How much charge puts NLi⁹⁺'s 3dδ level at −50/9?

An electron in ℝ³ has H = −½Δ − λ(7/r_A + 3/r_B) in atomic units, with A and B fixed 0.6 apart. 3dδ is the lowest level with axial angular momentum 2. We enclose the coupling λ at which its energy is −50/9.

Bounds are rounded outwards (lower ones down, upper ones up), and the denominator ⟨P·WP⟩ is rounded down. Gaps come from the printed bounds.

Put ξ = (r_A+r_B)/0.6, η = (r_B−r_A)/0.6 and ψ = (x+iy)²e^(−ξ)P(ξ,η), with AB along z. Times 2r_Ar_B, the equation becomes LP = λWP, with W = 6ξ + 2.4η ≥ 3.6 and
LP = −(ξ²−1)(P_ξξ − 2P_ξ) − 6ξ(P_ξ − P) − (1−η²)(P_ηη − P) + 6ηP_η.
L is symmetric for the weight [(ξ²−1)(1−η²)]²e^(−2ξ), under which ξ and η are independent, with ⟨ξ⟩ = 77/26, ⟨ξ²⟩ = 257/26, ⟨ξ³⟩ = 1927/52, ⟨ξ⁴⟩ = 2017/13, ⟨η²⟩ = 1/7, ⟨η⁴⟩ = 1/21, ⟨η⁶⟩ = 5/231 and ⟨η⁸⟩ = 5/429.

λ is the lowest eigenvalue of this problem, and Temple's bound needs a floor ρ under the second. The values of 1/λ are the eigenvalues of the attraction relative to −½Δ + 50/9. For one charge Z they are (3/10)Z times 1/3 (once), 1/4, 1/5, …, from hydrogen's levels at m = 2. By Weyl's inequality, the sum's second is at most A's second plus B's first. So 1/λ₂ ≤ (21/10)(1/4) + (9/10)(1/3), and ρ = 40/33 will do. Adding the two top ones already gives λ ≥ 1.

L acts as
L(1) = 1 + 6ξ − η²,
L(η) = 7η + 6ξη − η³,
L(η²) = −2 + 15η² + 6ξη² − η⁴,
L(ξ) = −2 − 5ξ + 8ξ² − ξη²,
so P = 32 + ξ + 14η + 4η² has LP = 22 + 187ξ + 98η + 8ξ² + 84ξη + 28η² + 23ξη² − 14η³ − 4η⁴ and WP = 192ξ + 76.8η + 6ξ² + 86.4ξη + 33.6η² + 24ξη² + 9.6η³.
Then ⟨P·LP⟩/⟨P·WP⟩ ≈ 24719.78/23790.86, the mean, is between 1.03904 and 1.03905, so λ ≤ 1.03905. The residual f = LP − 1.04WP is
22 − 12.68ξ + 18.128η + 1.76ξ² − 5.856ξη − 6.944η² − 1.96ξη² − 23.984η³ − 4η⁴.
Averaged over η, f² is about 453.65 − 555.57ξ + 246.24ξ² − 45.619ξ³ + 3.0976ξ⁴, and its exact coefficients give ⟨f²⟩ ≤ 32.4. The variance is at most ⟨f²/W⟩/⟨P·WP⟩, and W ≥ 3.6 puts that under 32.4/(3.6×23790.86) ≤ 0.000379. Temple's bound, mean − variance/(ρ − mean), is λ ≥ 1.03904 − 0.000379/(40/33 − 1.03905) ≥ 1.0368.

Goerisch's device recovers what W ≥ 3.6 wastes: for any polynomial w, ⟨f²/W⟩ ≤ 2⟨fw⟩ − ⟨Ww²⟩ + ⟨(f−Ww)²⟩/3.6. From 9.00 at w = 0, the best w of degrees (0,1) in ξ and η gives 6.01 (λ ≥ 1.03758), (1,2) gives 4.16 (λ ≥ 1.03802), (1,4) gives 3.57 (λ ≥ 1.03817), (2,6) gives 2.06 (λ ≥ 1.03853) and (4,8) gives 1.64 (λ ≥ 1.03864).

At w = 0, dropping any term but the 32 from 32 + ξ + 14η + 4η² leaves [0.957, 1.048] without 14η, [1.028, 1.040] without 4η² and [1.0330, 1.0395] without ξ.

Lehmann's method maximizes Temple's bound over all P of given degrees in ξ and η, still with ρ = 40/33. The small w has the same degrees as P, and the large w, which the gap refers to, one more in ξ and two more in η. Each row raises whichever degree turns out to help more.
degrees | λ ≥ (small w) | λ ≥ (large w) | λ ≤ | gap/λ | time
(0,0) | 0.953 | 1.023 | 1.049 | 2.5% | 2 ms
(0,1) | 1.0264 | 1.0357 | 1.0399 | 0.40% | 3 ms
(0,2) | 1.0342 | 1.0375 | 1.0394 | 0.18% | 4 ms
(1,2) | 1.03813 | 1.03864 | 1.03896 | 0.031% | 10 ms
(2,2) | 1.03855 | 1.03881 | 1.03893 | 0.012% | 20 ms
(2,3) | 1.038809 | 1.038870 | 1.038918 | 0.0046% | 40 ms
(3,3) | 1.038886 | 1.038902 | 1.038915 | 0.0013% | 60 ms
(4,3) | 1.0389030 | 1.0389102 | 1.0389146 | 0.00042% | 0.1 s
(5,3) | 1.0389072 | 1.0389122 | 1.0389145 | 0.00022% | 0.2 s

By scaling, charges 7 and 3 at the distance 0.6λ have the energy (−50/9)/λ². By the virial theorem, distance times energy falls as they part, so NLi⁹⁺ at 0.6 has 3dδ above (−50/9)/1.038912 ≥ −5.348.